Ground state of a quantum tree with six Dirichlet ends

The wires are CF, EH, IJ, IK, IL, LM, CO, HO, LO of length 1; AB, AC, BD, BE, DG, HI, AO, DO, EO of length 2. On each, the Hamiltonian is −d²/dx². At an end marked O, ψ = 0. At the vertices A to M, ψ is continuous and its outgoing slopes add up to zero. Bound the lowest level λ₁.

Bounds are rounded outwards (lower ones down, upper ones up), and the tabulated energies are rounded up. Gaps come from the printed bounds.

The total length is 27, and cutting CF, DG, IJ, IK or LM would isolate a part from O, so rearrangement onto an interval with one free end gives λ₁ ≥ π²/2916 ≥ 0.00338.

The torsion function w solves −w″ = 1. Its vertex values, named after the vertices, obey Σ(own − neighbour's)/ℓ = Σℓ/2, summed over a vertex's wires, of lengths ℓ:

3A − B − C = 6
−A + 3B − D − E = 6
−A + 5C − 2F = 4
−B + 3D − G = 6
−B + 4E − 2H = 5
−2C + 2F = 1
−D + G = 2
−2E + 5H − I = 4
−H + 7I − 2J − 2K − 2L = 5
−2I + 2J = 1
−2I + 2K = 1
−2I + 6L − 2M = 3
−2L + 2M = 1

So (A, B, C, D, E, F, G, H, I, J, K, L, M) = (1240, 1758, 750, 1687, 1135, 851, 2091, 886, 1352, 1453, 1453, 878, 979)/202.

wire | ℓ | w, with x from the first end | maximum | ∫w | ∫w²
AB | 2 | 620/101 + 461x/202 − x²/2 | 8.703 at B | 15.508 | 121.39
AC | 2 | 620/101 − 43x/202 − x²/2 | 6.139 at A | 10.518 | 56.34
BD | 2 | 879/101 + 333x/404 − x²/2 | 9.043 at x = 333/404 | 17.721 | 157.08
BE | 2 | 879/101 − 219x/404 − x²/2 | 8.703 at B | 14.988 | 113.96
CF | 1 | 375/101 + x − x²/2 | 4.213 at F | 4.046 | 16.39
DG | 2 | 1687/202 + 2x − x²/2 | 10.351 at G | 19.370 | 188.30
EH | 1 | 1135/202 − 74x/101 − x²/2 | 5.619 at E | 5.086 | 25.99
HI | 2 | 443/101 + 435x/202 − x²/2 | 6.693 at I | 11.746 | 69.91
IJ | 1 | 676/101 + x − x²/2 | 7.193 at J | 7.026 | 49.39
IK | 1 | 676/101 + x − x²/2 | 7.193 at K | 7.026 | 49.39
IL | 1 | 676/101 − 373x/202 − x²/2 | 6.693 at I | 5.603 | 31.86
LM | 1 | 439/101 + x − x²/2 | 4.847 at M | 4.680 | 21.92
AO | 2 | 620/101 − 209x/101 − x²/2 | 6.139 at A | 6.805 | 29.48
CO | 1 | 375/101 − 649x/202 − x²/2 | 3.713 at C | 1.940 | 4.91
DO | 2 | 1687/202 − 1283x/404 − x²/2 | 8.351 at D | 9.018 | 52.33
EO | 2 | 1135/202 − 731x/404 − x²/2 | 5.619 at E | 6.285 | 25.06
HO | 1 | 443/101 − 785x/202 − x²/2 | 4.386 at H | 2.276 | 6.79
LO | 1 | 439/101 − 777x/202 − x²/2 | 4.347 at L | 2.257 | 6.67

For a positive function, the least value of −w″/w is a lower bound (Barta), so λ₁ ≥ 1/max w ≥ 0.09660. As a trial state, w gives λ₁ ≤ ∫w/∫w² ≈ 151.90/1027.2, at most 0.1479.

Grounding one more vertex (ψ = 0 there) gives a lowest level of at most λ₂. The new torsion function peaks at 8.943 for A, 46/7 for B, 10.02 for C, 6.934 for D, 307/34 for E, 10.19 for F, 7.068 for G, 293/30 for H, 10.12 for I, 10.22 for J, 10.22 for K, 10.24 for L and 10.30 for M. With B grounded it has A = 23/8, C = 21/8, D = 4, E = 79/28, F = 25/8, G = 6, H = 22/7, I = 85/14, J = 46/7, K = 46/7, L = 113/28, M = 127/28 and peaks at J and at K, so Barta gives λ₂ ≥ 0.152.

The energy of w is 151.90/1027.2 ≈ 0.14788, and its variance is 27/1027.2 − 0.14788² ≈ 0.004417. Temple's bound is 0.14788 − 0.004417/(0.152 − 0.14788), which leaves nothing. Each further step solves −v″ = w and replaces w by v. The table gives its energy and variance, and Temple's bound both with λ₂ ≥ 0.152 and with λ₂ ≥ 0.202, which an exact count of levels proves.

step | upper | variance | lower, with 0.152 | with 0.202 | smaller gap/upper | time so far
1 | 0.1479 | 0.004417 | no bound | 0.0662 | 55% | <1 ms
2 | 0.1408 | 0.00031246 | 0.1129 | 0.1356 | 3.7% | 3 ms
3 | 0.13871 | 0.0001085 | 0.1305 | 0.1369 | 1.3% | 6 ms
4 | 0.13788 | 4.47×10⁻⁵ | 0.13471 | 0.13718 | 0.51% | 9 ms

With the bound on λ₂ at 1.47 times the last energy, this converges slowly. On a wire of length ℓ, a solution of energy k² is fixed by its end values, which allows an exact count. The number of levels below k² is Σ⌊kℓ/π⌋ plus the number of negative Gaussian pivots of the vertex matrix with diagonal Σ cot kℓ and off-diagonals −1/sin kℓ.

Here every kℓ is below π, so only the pivots count.

k | pivots, A to M | count
0.3704 | 3.28, 2.61, 5.40, 2.41, 3.58, 1.13, 0.082, 1.72, 7.54, 1.56, 0.908, 2.99, 0.026 | 0
0.3705 | 3.28, 2.61, 5.40, 2.41, 3.58, 1.13, 0.081, 1.69, 7.52, 1.56, 0.899, 2.93, −0.029 | 1

The count alone gives 0.137196 ≤ λ₁ ≤ 0.137271.